Bounds on the spin states of a ligand-centred triangle of ions of spin 3/2, 1/2 and 1/2, with a hole

The cluster has seven orbitals and eight electrons, with model parameters in eV:
- ion A: orbitals d₁, d₂ and d₃ at ε = −9; U = 6, J = 1
- ions B and C: orbital d₁ at ε = −1; U = 6
- ligand L: orbitals x and y at ε = −8; U = 4, J = 0.8
Each atom has Σ εᵢnᵢ + U Σ nᵢ↑nᵢ↓, plus Kanamori's (U − 5J/2)nᵢnⱼ − 2J Sᵢ·Sⱼ + J(c†ᵢ↑c†ᵢ↓cⱼ↓cⱼ↑ + h.c.) for each pair of its orbitals. The hopping −t Σσ (c†ᵢσ cⱼσ + h.c.) has t = 0.8 for A(d₁)–L(x); t = −0.4 for B(d₁)–L(x) and C(d₁)–L(x); t = 0.69 for B(d₁)–L(y); t = −0.69 for C(d₁)–L(y).

E(S) is this finite model's lowest energy with total spin S, measured from −36 eV, the rounded minimum without hopping. Which spin is lowest, and how much of the Hilbert space does a proof need?

Bounds are rounded outwards (lower ones down, upper ones up, after a tiny safety margin that can shift even round values). Unless stated otherwise, differences and percentages come from the printed numbers.

Write n(s) for an atom with n electrons and spin s. The atomic multiplets used below are
- A: 2(1) at −15; 3(3/2) at −18; 3(1/2) at −15; 4(1) at −13
- B and C: 0(0) at 0; 1(1/2) at −1; 2(0) at 4
- L: 2(1) at −14.4; 2(0) at −12.8 and −11.2; 3(1/2) at −16; 4(0) at −16

Sort the states of spin S into classes by the multiplet on each atom, merging classes that differ by a symmetry of the bond pattern. If a state's parts have lengths xₖ, then ⟨H⟩ ≥ Σ fₖxₖ² − 2Σ τₖₗxₖxₗ, where fₖ is class k's atomic energy and τₖₗ, for l < k, is the norm of the hopping between two classes. So this comparison matrix's lowest eigenvalue bounds E(S) from below. H also conserves the parity of the electron count in each of {A(d₁), B(d₁), C(d₁), L(x), L(y)}, A(d₂) and A(d₃), so each parity sector can have its own matrix, and E(S) is at least the least of their bounds. Numerically a lowest state lies in (even, odd, odd) for S = 1 and 3. There the matrix has 39 classes for S = 1 and three classes for S = 3, of which the table lists the main ones.

class | A B C L | f | τ to earlier rows, S = 1 | τ to earlier rows, S = 3 | x² at the bound, S = 1 | true weight
1 | 3(3/2) 1(1/2) 1(1/2) 3(1/2) | 0 | – | – | 0.665 | 0.672
2 | 3(3/2) 1(1/2) 0(0) 4(0) | 1 | 1.26 to 1 | no such state | 0.221 | 0.278
3 | 2(1) 1(1/2) 1(1/2) 4(0) | 3 | 0.924 to 1 | no such state | 0.037 | 0.008
4 | 3(1/2) 1(1/2) 1(1/2) 3(1/2) | 3 | 0.653 to 3 | no such state | 0.007 | 0.0005
5 | 3(1/2) 1(1/2) 0(0) 4(0) | 4 | 1.26 to 4 | no such state | 0.001 | <10⁻⁵
6 | 3(3/2) 2(0) 0(0) 3(1/2) | 6 | 0.798 to 2 | no such state | 0.007 | 0.006
7 | 4(1) 1(1/2) 0(0) 3(1/2) | 6 | 0.800 to 2, 0.800 to 5 | no such state | 0.009 | 0.006
8 | 3(3/2) 2(0) 1(1/2) 2(1) | 6.6 | 0.976 to 1, 0.977 to 6 | 0.976 to 1 | 0.014 | 0.007
9 | 4(1) 1(1/2) 1(1/2) 2(1) | 6.6 | 0.800 to 1, 0.800 to 4, 1.38 to 7 | 0.800 to 1 | 0.012 | 0.007
10 | 2(1) 2(0) 1(1/2) 3(1/2) | 8 | 1.13 to 3, 0.924 to 8 | no such state | 0.002 | 0.0005
11 | 3(3/2) 2(0) 1(1/2) 2(0) | 8.2 | 0.977 to 1, 0.564 to 6, 0.566 to 10 | no such state | 0.009 | 0.007
12 | 4(1) 1(1/2) 1(1/2) 2(0) | 8.2 | 0.653 to 1, 0.462 to 4, 0.798 to 7 | no such state | 0.005 | 0.002
13 | 3(3/2) 2(0) 1(1/2) 2(0) | 9.8 | 0.891 to 1, 0.564 to 6, 0.566 to 10 | no such state | 0.005 | 0.005
14 | 4(1) 1(1/2) 1(1/2) 2(0) | 9.8 | 0.653 to 1, 0.462 to 4, 0.798 to 7 | no such state | 0.004 | 0.0006
the rest | … | … | … | … | 0.002 | 0.0005

With their entries unrounded, the whole matrices' lowest eigenvalues are at least −1.488 and −0.234. Next, keep all states below a cut in f. Alone they give an upper bound. Keeping their coupling to the rest, whose own block is replaced by floors from its comparison matrix, gives a lower bound. For S = 1 the cuts keep 6, 8, 77, 255 and 436 of 588 states. The last row is a verified diagonalization, and the others took 3.1 s in all.

method | E(0) | E(1) | E(2) | E(3)
classes by charge alone | ≥ −1.153 | ≥ −1.525 | ≥ −1.480 | ≥ −0.234
classes by multiplet | ≥ −0.598 | ≥ −1.506 | ≥ −1.471 | ≥ −0.234
classes by multiplet and parity | ≥ −0.572 | ≥ −1.488 | ≥ −1.462 | ≥ −0.234
cut at 1 eV | [−0.572, 0.001] | [−1.488, 0.001] | [−1.462, 0.001] | [−0.143, 0.001]
cut at 3 eV | [−0.572, 0.001] | [−1.488, −0.855] | [−1.462, −0.855] | [−0.143, 0.001]
cut at 6 eV | [−0.572, −0.272] | [−1.335, −0.876] | [−1.221, −0.855] | [−0.143, 0.001]
cut at 10 eV | [−0.516, −0.508] | [−1.181, −1.168] | [−1.135, −1.130] | [−0.143, −0.142]
cut at 16 eV | [−0.513, −0.509] | [−1.176, −1.169] | [−1.135, −1.131] | [−0.143, −0.142]
all states | [−0.5127, −0.5126] | [−1.1753, −1.1752] | [−1.1348, −1.1347] | [−0.1424, −0.1423]

For S = 1 the multiplet bound in the sector shown misses the last row's upper end by 0.3128 eV, or 27% of |E(1)|, which measures the gain from hopping. Making the true state's couplings between classes all negative accounts for <0.1% of the unrounded slack; that part is interference around loops of classes. The ground state is a triplet, and the quintet is 40.4 to 40.6 meV higher. Given its upper bound, the rows down to the cut at 10 eV already exclude the other spins shown.

With every hopping scaled, the bound by multiplet and parity and a numerical eigenvector give these brackets.

factor | E(0) | E(1) | E(2) | E(3) | width/|E(1)|
0.25 | [−0.0349, −0.0327] | [−0.140, −0.113] | [−0.139, −0.110] | [−0.0151, −0.0090] | 24%
0.5 | [−0.1396, −0.1303] | [−0.480, −0.389] | [−0.479, −0.378] | [−0.060, −0.036] | 23%
1.5 | [−1.408, −1.120] | [−2.826, −2.144] | [−2.701, −2.049] | [−0.505, −0.312] | 32%
2 | [−2.824, −1.916] | [−4.465, −3.252] | [−4.121, −3.068] | [−0.855, −0.537] | 37%